The band edge of a layered potential

A particle on the line has H = −d²/dx² + V (ħ²/2m = 1). V is periodic, and each period has layers of widths w = (1/2, 1, 1, 1/2) and heights h = (0, 2, 8, 6). Enclose the bottom E₀ of the spectrum.

Bounds are rounded outwards (lower ones down, upper ones up), the free gap is rounded down, and the rank-one test's sum is rounded up. Percentages come from the rounded numbers as printed.

The bottom belongs to a periodic function, and H ≥ V + W′ − W² for any W. The mean of V is μ = (2 + 8 + 3)/3 = 13/3, an upper bound. With W′ = μ − V, W passes the interfaces at 0, 13/6, 9/2, 5/6, 0 plus a constant, so centring it gives E₀ ≥ 13/3 − (9/4)² = −35/48 > −0.73, no better than min V.

On one period −d²/dx² ≥ Δ(1 − |1⟩⟨1|), with Δ ≤ 4π²/(Σw)², the free gap, and |1⟩ the normalized constant. By Cauchy–Schwarz, H ≥ E if E < Δ and Σw/(h + Δ − E) ≤ Σw/Δ. Here 4π²/9 > 13/3 = Δ, and E = 12/5 passes the rank-one test: 15/58 + 15/59 + 15/149 + 15/238 ≤ 0.677 ≤ 9/13. So E₀ ≥ 12/5 = 2.4.

For an upper bound let g be periodic with mean zero and g″ = V − μ, so that ∫Vg = −∫g′². At depth t in each layer, the first-order correction is
  g = 5/18 + 9t/4 − 13t²/6: ∫g′² = 757/864, ∫g² = 8039/34560
  g = 31/36 + t/12 − 7t²/6: ∫g′² = 703/432, ∫g² = 133/360
  g = −2/9 − 9t/4 + 11t²/6: ∫g′² = 559/432, ∫g² = 23/40
  g = −23/36 + 17t/12 + 5t²/6: ∫g′² = 1477/864, ∫g² = 403/6912
In all ∫g′² = 793/144, ∫g² = 21347/17280 and ∫(V − μ)g² = 1087/3240. So 1 + (2/3)g gives E₀ ≤ 13/3 + (−793/162 + 1087/7290)/(3 + 21347/38880) < 3.00.

So 2.40 ≤ E₀ ≤ 3.00, a gap of 43% of the depth below V's mean (1.38). Numerically (uncertified) E₀ ≈ 2.957. On the same scale the lower bounds −0.73 and 2.40 miss it by 267% and 40%, and the upper bounds 4.34 and 3.00 by 100% and 3.1%.